A rational local energy for a quartic-plus-sextic potential in three dimensions

(a) A particle in three dimensions has H = −∇² + V with V = 2r⁶ − r⁴ (ħ²/2m = 1). E₀ is its lowest energy with angular momentum ℓ = 2. Bound E₀ by Barta's inequality, with a polynomial factor in the positive function, and by a trial state.
(b) As in (a), with ℓ = 3.

Bounds are rounded outwards (lower ones down, upper ones up). Gaps and percentages come from the rounded numbers as printed.

(a) Writing ψ = r²Yf(r), with Y a spherical harmonic, makes f a radial function in 7 dimensions, with ∇²f = f″ + 6f′/r and weight r⁶.

If f > 0 and U = Hf/f, the energy of any gf is ∫f²(g′² + Ug²) with the same weight, so E₀ ≥ inf U.

Take f = φ = e^(−3r²/2). Then
  f′/φ = −3r
  ∇²f/φ = 9r² − 21
  U = 2r⁶ − r⁴ − 9r² + 21
  U − 95/8 = 2r⁶ − r⁴ − 9r² + 73/8 = 2r²(r² − 3/2)² + 5(r² − 27/20)² + 1/80 ≥ 0
so E₀ ≥ 95/8 > 11.87.

Take f = (1 + 2r²/3)φ with φ = e^(−5r²/3). Then
  f′/φ = −20r³/9 − 2r
  ∇²f/φ = 200r⁴/27 − 40r²/3 − 14
  U = (4r⁸/3 + 4r⁶/3 − 227r⁴/27 + 40r²/3 + 14)/(1 + 2r²/3)
  (2r² + 3)(U − 38/3) = 4r⁸ + 4r⁶ − 227r⁴/9 + 44r²/3 + 4 = (r² − 5/4)²(4r⁴ + 14r² + 55/36) + 2(r² − 61/72)² + 919/5184 ≥ 0
so E₀ ≥ 38/3 > 12.66.

Take f = (1 + r² + 6r⁴/5)φ with φ = e^(−12r²/5). Then
  f′/φ = −144r⁵/25 − 14r/5
  ∇²f/φ = 3456r⁶/125 − 1584r⁴/25 + 336r²/25 − 98/5
  U = (12r¹⁰/5 + 4r⁸/5 − 3331r⁶/125 + 1559r⁴/25 − 336r²/25 + 98/5)/(1 + r² + 6r⁴/5)
  (6r⁴ + 5r² + 5)(U − 69/5) = 12r¹⁰ + 4r⁸ − 3331r⁶/25 + 229r⁴ − 681r²/5 + 29 = (r² − 29/20)²[(r² − 1/2)²(12r² + 254/5) + 37r²/20 + 317/290] + 1359r⁴/3625 + 3279r²/8000 ≥ 0
so E₀ ≥ 69/5 = 13.8.

Upper bound. The mean energy of any trial state is at least E₀. The state f = e^(−ar²/2) has ⟨rⁿ⁺²⟩/⟨rⁿ⟩ = (n + 7)/(2a), and kinetic energy 7a/2. So ⟨H⟩ = 7a/2 + 693/(4a³) − 63/(4a²), which has a minimum near a = 3.30, and a = 7/2 gives E₀ ≤ 49/4 + 198/49 − 9/7 = 2941/196 < 15.01.

A more flexible state does better. Take f = (1 + 3r²)φ with φ = e^(−9r²/4), so that f′/φ = 3r/2 − 27r³/2. Averaging over the normalized φ², ⟨rⁿ⁺²⟩/⟨rⁿ⟩ = (n + 7)/9, so ⟨r²⟩ = 7/9, ⟨r⁴⟩ = 7/9, ⟨r⁶⟩ = 77/81, ⟨r⁸⟩ = 1001/729 and ⟨r¹⁰⟩ = 5005/2187. Then
  norm = ⟨9r⁴ + 6r² + 1⟩ = 7 + 14/3 + 1 = 38/3
  kinetic = ⟨729r⁶/4 − 81r⁴/2 + 9r²/4⟩ = 693/4 − 63/2 + 7/4 = 287/2
  potential = ⟨18r¹⁰ + 3r⁸ − 4r⁶ − r⁴⟩ = 10010/243 + 1001/243 − 308/81 − 7/9 = 9898/243
and E₀ ≤ (287/2 + 9898/243)/(38/3) = 89537/6156 < 14.55.

So 13.80 ≤ E₀ ≤ 14.55, a gap of 5.2% of the height above the bottom of the well (14.5). Numerically (uncertified) E₀ ≈ 14.453. On the same scale the lower bounds 11.87, 12.66 and 13.80 miss it by 18%, 12% and 4.5%, and the upper bounds 15.01 and 14.55 by 3.8% and 0.67%.

(b) Writing ψ = r³Yf(r), with Y a spherical harmonic, makes f a radial function in 9 dimensions, with ∇²f = f″ + 8f′/r and weight r⁸.

Take f = φ = e^(−3r²/2). Then
  f′/φ = −3r
  ∇²f/φ = 9r² − 27
  U = 2r⁶ − r⁴ − 9r² + 27
  U − 143/8 = 2r⁶ − r⁴ − 9r² + 73/8 = 2r²(r² − 3/2)² + 5(r² − 27/20)² + 1/80 ≥ 0
so E₀ ≥ 143/8 > 17.87.

Take f = (1 + 2r²/3)φ with φ = e^(−11r²/6). Then
  f′/φ = −22r³/9 − 7r/3
  ∇²f/φ = 242r⁴/27 − 55r²/3 − 21
  U = (4r⁸/3 + 4r⁶/3 − 269r⁴/27 + 55r²/3 + 21)/(1 + 2r²/3)
  (2r² + 3)(U − 37/2) = 4r⁸ + 4r⁶ − 269r⁴/9 + 18r² + 15/2 = (r² − 11/8)²(4r⁴ + 15r² + 547/144) + 25r²/288 + 2933/9216 ≥ 0
so E₀ ≥ 37/2 = 18.5.

Take f = (1 + r²/4 + 3r⁴/2)φ with φ = e^(−8r²/3). Then
  f′/φ = −8r⁵ + 14r³/3 − 29r/6
  ∇²f/φ = 128r⁶/3 − 1160r⁴/9 + 694r²/9 − 87/2
  U = (3r¹⁰ − r⁸ − 491r⁶/12 + 1151r⁴/9 − 694r²/9 + 87/2)/(1 + r²/4 + 3r⁴/2)
  (6r⁴ + r² + 4)(U − 399/20) = 12r¹⁰ − 4r⁸ − 491r⁶/3 + 35267r⁴/90 − 59111r²/180 + 471/5 = (r² − 5/3)²[12r²(r² − 2/3)² + 52(r² − 19/24)² + 431/720] + 2(r² − 1)² + 67r²/540 + 7/810 ≥ 0
so E₀ ≥ 399/20 = 19.95.

Upper bound. The state f = e^(−ar²/2) has ⟨rⁿ⁺²⟩/⟨rⁿ⟩ = (n + 9)/(2a), and kinetic energy 9a/2. So ⟨H⟩ = 9a/2 + 1287/(4a³) − 99/(4a²), which has a minimum near a = 3.63, and a = 7/2 gives E₀ ≤ 63/4 + 2574/343 − 99/49 = 29133/1372 < 21.24.

A more flexible state does better. Take f = (1 + 5r²)φ with φ = e^(−5r²/2), so that f′/φ = 5r − 25r³. Averaging over the normalized φ², ⟨rⁿ⁺²⟩/⟨rⁿ⟩ = (n + 9)/10, so ⟨r²⟩ = 9/10, ⟨r⁴⟩ = 99/100, ⟨r⁶⟩ = 1287/1000, ⟨r⁸⟩ = 3861/2000 and ⟨r¹⁰⟩ = 65637/20000. Then
  norm = ⟨25r⁴ + 10r² + 1⟩ = 99/4 + 9 + 1 = 139/4
  kinetic = ⟨625r⁶ − 250r⁴ + 25r²⟩ = 6435/8 − 495/2 + 45/2 = 4635/8
  potential = ⟨50r¹⁰ − 5r⁸ − 8r⁶ − r⁴⟩ = 65637/400 − 3861/400 − 1287/125 − 99/100 = 71577/500
and E₀ ≤ (4635/8 + 71577/500)/(139/4) < 20.80.

So 19.95 ≤ E₀ ≤ 20.80, a gap of 4.1% of the height above the bottom of the well (20.7). Numerically (uncertified) E₀ ≈ 20.634. On the same scale the lower bounds 17.87, 18.50 and 19.95 miss it by 13%, 10% and 3.3%, and the upper bounds 21.24 and 20.80 by 2.9% and 0.80%.